Turning an unconverged T2′ solve into a rigorous bound

Example 1: the molecule C₃H₅NO (SMILES CCN=C=O), in the valence orbitals of 6-31G

The molecule C₃H₅NO (SMILES CCN=C=O, with its heavy atoms numbered from the left). Its nuclei are fixed at these points, in Å:
C1 −0.005 0.777 −1.782
C2 0.017 −0.639 −1.217
N −0.028 −0.672 0.2
C4 0.001 −0.041 1.204
O 0.008 0.39 2.281
H6 0.855 1.341 −1.426
H7 −0.91 1.294 −1.474
H8 0.026 0.738 −2.868
H9 0.927 −1.161 −1.532
H10 −0.845 −1.208 −1.58
We keep 28 electrons in 25 localized RHF/6-31G valence orbitals, freeze 10 core electrons and leave out everything beyond the span of the intrinsic atomic orbitals (built on a minimal ANO-RCC basis). Filled in Hartree–Fock: 1 = σ(C1–C2), 2 = σ(C1–H6), 3 = σ(C1–H7), 4 = σ(C1–H8), 5 = σ(C2–N), 6 = σ(C2–H9), 7 = σ(C2–H10), 8 = σ(N–C4), 9 = π(N–C4), 10 = π′(N–C4), 11 = σ(C4–O), 12 = π(C4–O), 13 = π′(C4–O), 14 = sp(O). Empty: 15 = σ*(C1–C2), 16 = σ*(C1–H6), 17 = σ*(C1–H7), 18 = σ*(C1–H8), 19 = σ*(C2–N), 20 = σ*(C2–H9), 21 = σ*(C2–H10), 22 = σ*(N–C4), 23 = π*(N–C4–O), 24 = π*′(N–C4–O), 25 = σ*(C4–O).

H is the Hamiltonian in these orbitals, defined by its integrals rounded to doubles, and E₀ is its lowest singlet energy, in this finite basis and not the continuum. Energies are in millihartree, measured from the Hartree–Fock energy, rounded to −245.69860 hartree. Hartree–Fock means the solution that our iterations reach, which need not be the lowest. Bounds are proved, rounding errors included, and other numbers are only computed. The bounds are rounded outwards, and the windows between them come from the printed numbers. A solve can stop short of its optimum, usually by under 0.1 millihartree, so two solves of the same program can differ slightly.

A lower bound L comes from a semidefinite program that writes H − L as a sum of squares, plus terms that vanish at this electron number and spin. The P, Q and G conditions supply the squares O†O in which O is a sum of terms a_p a_q (P), of terms a†_p a†_q (Q), or of terms a†_p a_q and a constant (G). The T2′ condition supplies (C + u)†(C + u) + (C + v)(C + v)†, whose three-body parts cancel. Here C is a sum of cubic terms a†_p a_q a_r, and u and v are sums of single annihilators. We use the doublet part of T2′, in which C has spin ½ and is a sum of terms E_pq a_r, where E_pq = a†_p↑ a_q↑ + a†_p↓ a_q↓. The dual program minimizes the energy over one- and two-electron density matrices that give the vanishing terms a zero mean and no allowed square a negative one. No real state need have these relaxed density matrices.

An upper bound comes from a trial state, for which we try two or more choices of orbitals and starting point, suggested by a rough solve with T2′, and keep the most promising. Apart from the bound, we compute the state's second-order perturbation correction, from a random sample of its terms if there are too many to sum.

A selected-CI trial state of about 2 million determinants in localized orbitals gives E₀ ≤ −321.1, and second-order perturbation theory would lower its energy by 1.2. P, Q and G give E₀ ≥ −420.1, so the window between the bounds is 99.0 wide.

An iterative solver never satisfies the identity exactly. Any coefficients prove some bound. Subtract the Q, G and T2′ squares and the vanishing terms from H, choosing the latter so that no one-electron part is left. What remains is a constant c plus a sum over pairs of electrons of one two-electron operator K, which in an exact certificate would be the Gram matrix of the P squares. Each pair contributes at least K's lowest eigenvalue λ for its spin. A singlet of N = 28 electrons has N(N + 2)/8 = 105 singlet pairs and 3N(N − 2)/8 = 273 triplet pairs. So E₀ ≥ c + 105 λ(singlet) + 273 λ(triplet). In the tables we round c and each λ down, and work out that bound from them.

We add T2′, and solve with an augmented Lagrangian method that works on the squares' coefficients directly. It penalizes the identity's squared error, its Lagrange multipliers are the density matrices, and each step is one quasi-Newton update. We stop after various numbers of steps. The energy of the density matrices is no bound, as they aren't yet feasible or optimal.
steps | energy of the density matrices | c | λ(singlet) | λ(triplet) | E₀ ≥
20 | −309.0 | −1381.34 | −37.4 | −23.9 | −11833.1
45 | −318.5 | −485.16 | −12.2 | −4.96 | −3120.3
75 | −326.7 | −335.85 | −3.19 | −2.08 | −1238.7
115 | −323.7 | −321.25 | −2.10 | −0.828 | −767.8
165 | −324.6 | −328.73 | −1.31 | −0.509 | −605.3
225 | −325.1 | −329.49 | −0.486 | −0.231 | −443.6
380 | −325.2 | −325.30 | −0.0508 | −0.0230 | −337.0

Look at step 45, where the eigenvalues cost about 105·12.2 + 273·4.96 = 2635.1. That assumes that every pair sits in K's lowest eigenvector. Here are its three lowest for each spin, with their largest components on pairs of orbitals, and the number of pairs that the trial state has in each.
spin | eigenvalue | largest components | pairs in the trial state
singlet | −12.2 | 0.49 (24,24) − 0.45 (12,12) − 0.36 (9,9) | 0.60
singlet | −9.56 | 0.59 (23,23) − 0.41 (13,13) − 0.31 (24,24) | 0.47
singlet | −8.77 | 0.86 (14,13) + 0.21 (24,23) − 0.18 (14,14) | 0.85
triplet | −4.96 | 0.62 (24,23) + 0.44 (13,12) + 0.43 (24,13) | 0.79
triplet | −4.45 | 0.52 (24,11) + 0.50 (25,12) + 0.40 (25,24) | 0.25
triplet | −3.81 | 0.49 (25,13) + 0.44 (23,11) + 0.37 (25,23) | 0.39

One remedy bounds the remainder with P, Q and G in place of P alone. We hold that step's T2′ squares fixed, multiply their sum by a factor θ, and solve the cheaper program for the other squares. Taking θ below 1 leaves a share of H to absorb the error. For an exact certificate it would cost at most (1 − θ) times the gain of T2′ over P, Q and G.
θ | E₀ ≥ | window
1 | −536.3 | 215.2
0.995 | −497.6 | 176.5
0.99 | −465.0 | 143.9
0.98 | −415.6 | 94.5
0.97 | −387.9 | 66.8

Another remedy repairs the identity. From step 45 we stop optimizing the bound, and only minimize the identity's squared error over the coefficients of all the squares.
repair steps | c | λ(singlet) | λ(triplet) | E₀ ≥
2 | −390.93 | −6.91 | −3.13 | −1971.0
5 | −331.66 | −1.65 | −1.01 | −780.7
10 | −327.12 | −0.209 | −0.0770 | −370.1
20 | −327.82 | −0.0061 | −0.0030 | −329.3
40 | −327.84 | −0.0001 | −0.0001 | −327.9

Such a direct repair can cost the bound more than it needs to. A gradual one first goes on optimizing with the density matrices held fixed, while it raises the penalty on the error in three stages of 40 steps. Here are both, from each stop. From the 30th repair step on we check the bound now and then, until the error is negligible or we reach 300 steps, and give the best.
steps | E₀ ≥, after a direct repair | after a gradual one
20 | −371.7 | −326.8
45 | −327.9 | −326.0
75 | −325.9 | −325.6
115 | −325.5 | −325.4
165 | −325.4 | −325.3
225 | −325.3 | −325.3
380 | −325.3 | −325.3
A converged solve gives E₀ ≥ −325.3, a window of 4.2.

Example 2: oxamide with its C2–C4 bond stretched to 1.80 Å, in the valence orbitals of 6-31G

The definitions and methods carry over from above, with every symbol now referring to this example.

Oxamide (C₂H₄N₂O₂, SMILES NC(=O)C(N)=O, with its heavy atoms numbered from the left), with its C2–C4 bond stretched from 1.54 to 1.80 Å. Its nuclei are fixed at these points, in Å:
N1 −0.766 −1.703 0
C2 0.27 −0.858 0
O3 1.447 −1.16 0
C4 −0.27 0.858 0
N5 0.766 1.703 0
O6 −1.447 1.16 0
H7 −1.693 −1.303 0
H8 −0.636 −2.7 0
H9 0.636 2.7 0
H10 1.693 1.303 0
We keep 34 electrons in 28 localized RHF/6-31G valence orbitals, freeze 12 core electrons and leave out everything beyond the span of the intrinsic atomic orbitals (built on a minimal ANO-RCC basis). Filled in Hartree–Fock: 1 = pz(N1), 2 = σ(N1–C2), 3 = σ(N1–H7), 4 = σ(N1–H8), 5 = σ(C2–O3), 6 = πz(C2–O3), 7 = σ(C2–C4), 8 = sp(O3), 9 = p(O3), 10 = σ(C4–N5), 11 = σ(C4–O6), 12 = πz(C4–O6), 13 = pz(N5), 14 = σ(N5–H9), 15 = σ(N5–H10), 16 = sp(O6), 17 = p(O6). Empty: 18 = σ*(N1–C2), 19 = πz*(N1–C2–O3), 20 = σ*(N1–H7), 21 = σ*(N1–H8), 22 = σ*(C2–O3), 23 = σ*(C2–C4), 24 = σ*(C4–N5), 25 = πz*(N5–C4–O6), 26 = σ*(C4–O6), 27 = σ*(N5–H9), 28 = σ*(N5–H10).

Energies are in millihartree, measured from the Hartree–Fock energy, rounded to −336.54674 hartree.

A selected-CI trial state of about 1 million determinants in localized orbitals gives E₀ ≤ −349.6, and second-order perturbation theory would lower its energy by 3.2. P, Q and G give E₀ ≥ −466.0, so the window between the bounds is 116.4 wide.

A singlet of N = 34 electrons has N(N + 2)/8 = 153 singlet pairs and 3N(N − 2)/8 = 408 triplet pairs. So E₀ ≥ c + 153 λ(singlet) + 408 λ(triplet).

We add T2′, and solve with an augmented Lagrangian method that works on the squares' coefficients directly. We stop after various numbers of steps.
steps | energy of the density matrices | c | λ(singlet) | λ(triplet) | E₀ ≥
20 | −348.6 | −1441.18 | −38.4 | −18.5 | −14864.4
45 | −351.1 | −515.89 | −13.5 | −4.31 | −4339.9
75 | −356.1 | −377.53 | −3.43 | −1.39 | −1469.5
115 | −355.2 | −353.57 | −1.46 | −0.829 | −915.2
165 | −356.6 | −362.07 | −1.05 | −0.535 | −741.0
225 | −357.0 | −358.31 | −0.463 | −0.297 | −550.4
380 | −357.3 | −357.03 | −0.0298 | −0.0156 | −368.0

Look at step 45, where the eigenvalues cost about 153·13.5 + 408·4.31 = 3824.0.
spin | eigenvalue | largest components | pairs in the trial state
singlet | −13.5 | 0.44 (12,12) − 0.36 (25,25) + 0.33 (6,6) | 0.62
singlet | −12.5 | 0.44 (6,6) − 0.38 (19,19) − 0.36 (12,12) | 0.63
singlet | −9.40 | 0.62 (7,7) − 0.40 (23,23) + 0.27 (25,25) | 0.70
triplet | −4.31 | 0.55 (26,12) − 0.49 (25,16) + 0.48 (25,11) | 0.36
triplet | −3.59 | 0.43 (25,17) − 0.32 (19,8) + 0.28 (22,6) | 0.78
triplet | −3.44 | 0.46 (19,8) − 0.38 (22,6) + 0.36 (25,17) | 0.74

One remedy bounds the remainder with P, Q and G in place of P alone.
θ | E₀ ≥ | window
1 | −570.4 | 220.8
0.99 | −494.5 | 144.9
0.97 | −430.1 | 80.5
0.95 | −406.6 | 57.0
0.9 | −386.9 | 37.3

Another remedy repairs the identity. From step 45 we stop optimizing the bound, and only minimize the identity's squared error over the coefficients of all the squares.
repair steps | c | λ(singlet) | λ(triplet) | E₀ ≥
2 | −458.16 | −7.88 | −2.22 | −2569.6
5 | −377.66 | −3.12 | −0.995 | −1261.0
10 | −350.73 | −1.09 | −0.596 | −760.7
20 | −362.43 | −0.0869 | −0.0344 | −389.8
40 | −362.06 | −0.0002 | −0.0002 | −362.2
80 | −362.06 | −0.0001 | −0.0001 | −362.2

steps | E₀ ≥, after a direct repair | after a gradual one
20 | −422.1 | −359.5
45 | −362.1 | −358.2
75 | −358.2 | −357.7
115 | −357.6 | −357.4
165 | −357.4 | −357.3
225 | −357.3 | −357.3
380 | −357.3 | −357.3
A converged solve gives E₀ ≥ −357.3, a window of 7.7.

Example 3: the anion C₂H₄NO⁻ (SMILES C[N-]C=O), in STO-3G

The definitions and methods carry over from above, with every symbol now referring to this example.

The anion C₂H₄NO⁻ (SMILES C[N-]C=O, with its heavy atoms numbered from the left). Its nuclei are fixed at these points, in Å:
C1 0.368 1.41 0
N −0.748 0.498 0
C3 −0.449 −0.767 0
O 0.642 −1.372 0
H5 0.324 2.063 −0.887
H6 1.34 0.893 0
H7 0.324 2.063 0.887
H8 −1.397 −1.387 0
We keep 24 electrons in 20 localized RHF/STO-3G orbitals, and freeze 8 core electrons. Filled in Hartree–Fock: 1 = σ(C1–N), 2 = σ(C1–H5), 3 = σ(C1–H6), 4 = σ(C1–H7), 5 = sp(N), 6 = σ(N–C3), 7 = πz(N–C3), 8 = σ(C3–O), 9 = πz(C3–O), 10 = σ(C3–H8), 11 = sp(O), 12 = p(O). Empty: 13 = σ*(C1–N), 14 = σ*(C1–H5), 15 = σ*(C1–H6), 16 = σ*(C1–H7), 17 = σ*(N–C3), 18 = πz*(N–C3–O), 19 = σ*(C3–O), 20 = σ*(C3–H8).

Energies are in millihartree, measured from the Hartree–Fock energy, rounded to −204.50638 hartree.

A selected-CI trial state of about 1 million determinants in localized orbitals gives E₀ ≤ −252.9, and second-order perturbation theory would lower its energy by 0.50. P, Q and G give E₀ ≥ −335.1, so the window between the bounds is 82.2 wide.

A singlet of N = 24 electrons has N(N + 2)/8 = 78 singlet pairs and 3N(N − 2)/8 = 198 triplet pairs. So E₀ ≥ c + 78 λ(singlet) + 198 λ(triplet).

We add T2′, and solve with an augmented Lagrangian method that works on the squares' coefficients directly. We stop after various numbers of steps.
steps | energy of the density matrices | c | λ(singlet) | λ(triplet) | E₀ ≥
20 | −251.4 | −1029.12 | −65.6 | −22.4 | −10581.2
45 | −257.3 | −387.43 | −14.7 | −3.77 | −2280.5
75 | −257.8 | −273.23 | −2.90 | −0.917 | −681.0
115 | −258.5 | −248.12 | −1.98 | −0.759 | −552.9
165 | −257.2 | −255.28 | −0.904 | −0.568 | −438.3
225 | −256.6 | −255.09 | −0.391 | −0.239 | −333.0
380 | −256.3 | −256.29 | −0.0364 | −0.0165 | −262.4

Look at step 75, where the eigenvalues cost about 78·2.90 + 198·0.917 = 407.8.
spin | eigenvalue | largest components | pairs in the trial state
singlet | −2.90 | 0.47 (9,9) − 0.44 (18,18) − 0.41 (18,7) | 0.63
singlet | −2.69 | 0.67 (18,12) − 0.45 (12,9) + 0.31 (18,5) | 0.41
singlet | −2.33 | 0.46 (12,11) − 0.36 (5,5) + 0.30 (19,11) | 0.77
triplet | −0.917 | 0.48 (18,17) + 0.40 (18,6) + 0.37 (11,8) | 0.88
triplet | −0.901 | 0.51 (11,8) − 0.38 (12,11) − 0.34 (18,17) | 1.52
triplet | −0.841 | 0.46 (7,6) + 0.44 (17,7) − 0.23 (19,9) | 1.27

One remedy bounds the remainder with P, Q and G in place of P alone.
θ | E₀ ≥ | window
1 | −289.9 | 37.0
0.995 | −272.3 | 19.4
0.99 | −269.5 | 16.6
0.98 | −266.2 | 13.3
0.97 | −264.4 | 11.5

Another remedy repairs the identity. From step 75 we stop optimizing the bound, and only minimize the identity's squared error over the coefficients of all the squares.
repair steps | c | λ(singlet) | λ(triplet) | E₀ ≥
2 | −261.83 | −2.50 | −0.707 | −596.9
5 | −257.43 | −1.64 | −0.380 | −460.6
10 | −256.92 | −0.282 | −0.0547 | −289.8
20 | −256.88 | −0.0060 | −0.0027 | −257.9
40 | −256.87 | −0.0001 | −0.0001 | −256.9

steps | E₀ ≥, after a direct repair | after a gradual one
20 | −302.0 | −257.8
45 | −260.9 | −256.9
75 | −256.9 | −256.6
115 | −256.5 | −256.4
165 | −256.4 | −256.3
225 | −256.3 | −256.3
380 | −256.3 | −256.3
A converged solve gives E₀ ≥ −256.3, a window of 3.4.

Example 4: oxazole, in the valence orbitals of 6-31G

The definitions and methods carry over from above, with every symbol now referring to this example.

Oxazole (C₃H₃NO, SMILES c1cocn1, with its heavy atoms numbered from the left). Its nuclei are fixed at these points, in Å:
C1 −0.664 −0.941 0
C2 0.694 −0.884 0
O 1.053 0.417 0
C4 −0.103 1.087 0
N −1.151 0.334 0
H6 −1.316 −1.788 0
H7 1.467 −1.624 0
H8 −0.088 2.159 0
We keep 26 electrons in 23 localized RHF/6-31G valence orbitals, freeze 10 core electrons and leave out everything beyond the span of the intrinsic atomic orbitals (built on a minimal ANO-RCC basis). Filled in Hartree–Fock: 1 = σ(C1–C2), 2 = π(C1–C2), 3 = σ(C1–N), 4 = σ(C1–H6), 5 = σ(C2–O), 6 = σ(C2–H7), 7 = sp(O), 8 = p(O), 9 = σ(O–C4), 10 = σ(C4–N), 11 = π(C4–N), 12 = σ(C4–H8), 13 = sp(N). Empty: 14 = σ*(C1–C2), 15 = π*(C1–C2), 16 = σ*(C1–N), 17 = σ*(C1–H6), 18 = σ*(C2–O), 19 = σ*(C2–H7), 20 = σ*(O–C4), 21 = σ*(C4–N), 22 = π*(C4–N), 23 = σ*(C4–H8).

Energies are in millihartree, measured from the Hartree–Fock energy, rounded to −244.49867 hartree.

A selected-CI trial state of about 500,000 determinants in localized orbitals gives E₀ ≤ −311.9, and second-order perturbation theory would lower its energy by 3.2. P, Q and G give E₀ ≥ −434.9, so the window between the bounds is 123.0 wide.

A singlet of N = 26 electrons has N(N + 2)/8 = 91 singlet pairs and 3N(N − 2)/8 = 234 triplet pairs. So E₀ ≥ c + 91 λ(singlet) + 234 λ(triplet).

We add T2′, and solve with an augmented Lagrangian method that works on the squares' coefficients directly. We stop after various numbers of steps.
steps | energy of the density matrices | c | λ(singlet) | λ(triplet) | E₀ ≥
20 | −308.2 | −1206.87 | −32.7 | −21.7 | −9260.4
45 | −323.8 | −433.29 | −11.5 | −3.17 | −2221.6
75 | −323.2 | −321.53 | −1.64 | −0.730 | −641.6
115 | −322.0 | −308.78 | −1.28 | −0.499 | −542.1
165 | −320.0 | −319.75 | −0.490 | −0.226 | −417.3
225 | −319.8 | −320.33 | −0.188 | −0.0920 | −359.0
380 | −319.8 | −319.85 | −0.0080 | −0.0028 | −321.3

Look at step 165, where the eigenvalues cost about 91·0.490 + 234·0.226 = 97.5.
spin | eigenvalue | largest components | pairs in the trial state
singlet | −0.490 | 0.62 (13,13) − 0.35 (9,7) + 0.19 (10,10) | 0.90
singlet | −0.431 | 0.45 (10,6) − 0.41 (13,6) − 0.37 (13,13) | 0.88
singlet | −0.415 | 0.81 (8,7) + 0.31 (22,7) − 0.27 (13,11) | 0.84
triplet | −0.226 | 0.53 (7,3) + 0.52 (16,7) − 0.35 (19,10) | 1.21
triplet | −0.208 | 0.46 (10,6) + 0.45 (7,3) + 0.35 (19,10) | 1.67
triplet | −0.203 | 0.55 (16,7) + 0.40 (19,10) − 0.22 (14,1) | 0.64

One remedy bounds the remainder with P, Q and G in place of P alone.
θ | E₀ ≥ | window
1 | −327.1 | 15.2
0.995 | −320.4 | 8.5
0.99 | −320.7 | 8.8
0.9 | −328.9 | 17.0
0.8 | −339.2 | 27.3

Another remedy repairs the identity. From step 165 we stop optimizing the bound, and only minimize the identity's squared error over the coefficients of all the squares.
repair steps | c | λ(singlet) | λ(triplet) | E₀ ≥
2 | −320.17 | −0.168 | −0.0989 | −358.7
5 | −320.13 | −0.0480 | −0.0183 | −328.8
10 | −319.85 | −0.0090 | −0.0026 | −321.3
20 | −319.85 | −0.0002 | −0.0001 | −319.9
40 | −319.86 | −0.0001 | −0.0001 | −319.9

steps | E₀ ≥, after a direct repair | after a gradual one
20 | −365.0 | −321.2
45 | −322.2 | −320.4
75 | −320.4 | −320.1
115 | −320.0 | −319.9
165 | −319.9 | −319.9
225 | −319.9 | −319.9
380 | −319.9 | −319.9
A converged solve gives E₀ ≥ −319.9, a window of 8.0.

Example 5: the cation C₂H₅O⁺ (SMILES CC=[OH+]), in the valence orbitals of 6-31G

The definitions and methods carry over from above, with every symbol now referring to this example.

The cation C₂H₅O⁺ (SMILES CC=[OH+], with its heavy atoms numbered from the left). Its nuclei are fixed at these points, in Å:
C1 −0.183 −1.187 0
C2 0.439 0.109 0
O −0.132 1.219 0
H4 −1.272 −1.165 0
H5 0.187 −1.77 0.854
H6 0.187 −1.77 −0.854
H7 1.532 0.175 0
H8 −1.117 1.243 0
We keep 18 electrons in 17 localized RHF/6-31G valence orbitals, freeze 6 core electrons and leave out everything beyond the span of the intrinsic atomic orbitals (built on a minimal ANO-RCC basis). Filled in Hartree–Fock: 1 = σ(C1–C2), 2 = σ(C1–H4), 3 = σ(C1–H5), 4 = σ(C1–H6), 5 = σ(C2–O), 6 = π(C2–O), 7 = σ(C2–H7), 8 = sp(O), 9 = σ(O–H8). Empty: 10 = σ*(C1–C2), 11 = σ*(C1–H4), 12 = σ*(C1–H5), 13 = σ*(C1–H6), 14 = σ*(C2–O), 15 = π*(C2–O), 16 = σ*(C2–H7), 17 = σ*(O–H8).

Energies are in millihartree, measured from the Hartree–Fock energy, rounded to −153.14884 hartree.

A selected-CI trial state of about 1 million determinants in localized orbitals gives E₀ ≤ −191.0, and second-order perturbation theory would lower its energy by 0.10. P, Q and G give E₀ ≥ −256.0, so the window between the bounds is 65.0 wide.

A singlet of N = 18 electrons has N(N + 2)/8 = 45 singlet pairs and 3N(N − 2)/8 = 108 triplet pairs. So E₀ ≥ c + 45 λ(singlet) + 108 λ(triplet).

We add T2′, and solve with an augmented Lagrangian method that works on the squares' coefficients directly. We stop after various numbers of steps.
steps | energy of the density matrices | c | λ(singlet) | λ(triplet) | E₀ ≥
20 | −187.1 | −746.39 | −30.5 | −15.8 | −3825.3
45 | −193.5 | −253.65 | −7.88 | −3.06 | −938.8
75 | −191.4 | −197.74 | −1.91 | −0.910 | −382.0
115 | −191.9 | −191.47 | −1.28 | −0.503 | −303.4
165 | −193.3 | −193.72 | −0.678 | −0.290 | −255.6
225 | −192.8 | −192.80 | −0.256 | −0.0951 | −214.6
380 | −192.7 | −192.86 | −0.0165 | −0.0120 | −194.9

Look at step 115, where the eigenvalues cost about 45·1.28 + 108·0.503 = 111.9.
spin | eigenvalue | largest components | pairs in the trial state
singlet | −1.28 | 0.58 (15,6) + 0.45 (6,6) − 0.32 (8,7) | 0.57
singlet | −1.19 | 0.61 (8,7) + 0.30 (3,3) + 0.25 (15,6) | 0.81
singlet | −1.06 | 0.87 (3,3) − 0.18 (8,7) − 0.14 (15,3) | 0.92
triplet | −0.503 | 0.42 (3,2) + 0.37 (16,5) − 0.35 (14,7) | 1.24
triplet | −0.480 | 0.57 (3,2) + 0.35 (7,5) + 0.31 (14,7) | 1.74
triplet | −0.465 | 0.58 (12,2) − 0.41 (4,3) − 0.37 (13,2) | 0.86

One remedy bounds the remainder with P, Q and G in place of P alone.
θ | E₀ ≥ | window
1 | −200.1 | 9.1
0.995 | −193.5 | 2.5
0.99 | −193.5 | 2.5
0.95 | −195.2 | 4.2
0.8 | −203.7 | 12.7

Another remedy repairs the identity. From step 115 we stop optimizing the bound, and only minimize the identity's squared error over the coefficients of all the squares.
repair steps | c | λ(singlet) | λ(triplet) | E₀ ≥
2 | −192.37 | −0.788 | −0.247 | −254.6
5 | −192.91 | −0.330 | −0.0676 | −215.1
10 | −192.85 | −0.0145 | −0.0078 | −194.4
20 | −192.87 | −0.0003 | −0.0001 | −192.9
40 | −192.87 | −0.0001 | −0.0001 | −192.9

steps | E₀ ≥, after a direct repair | after a gradual one
20 | −211.9 | −193.5
45 | −194.1 | −193.1
75 | −193.1 | −193.0
115 | −192.9 | −192.9
165 | −192.8 | −192.8
225 | −192.8 | −192.8
380 | −192.8 | −192.8
A converged solve gives E₀ ≥ −192.8, a window of 1.8.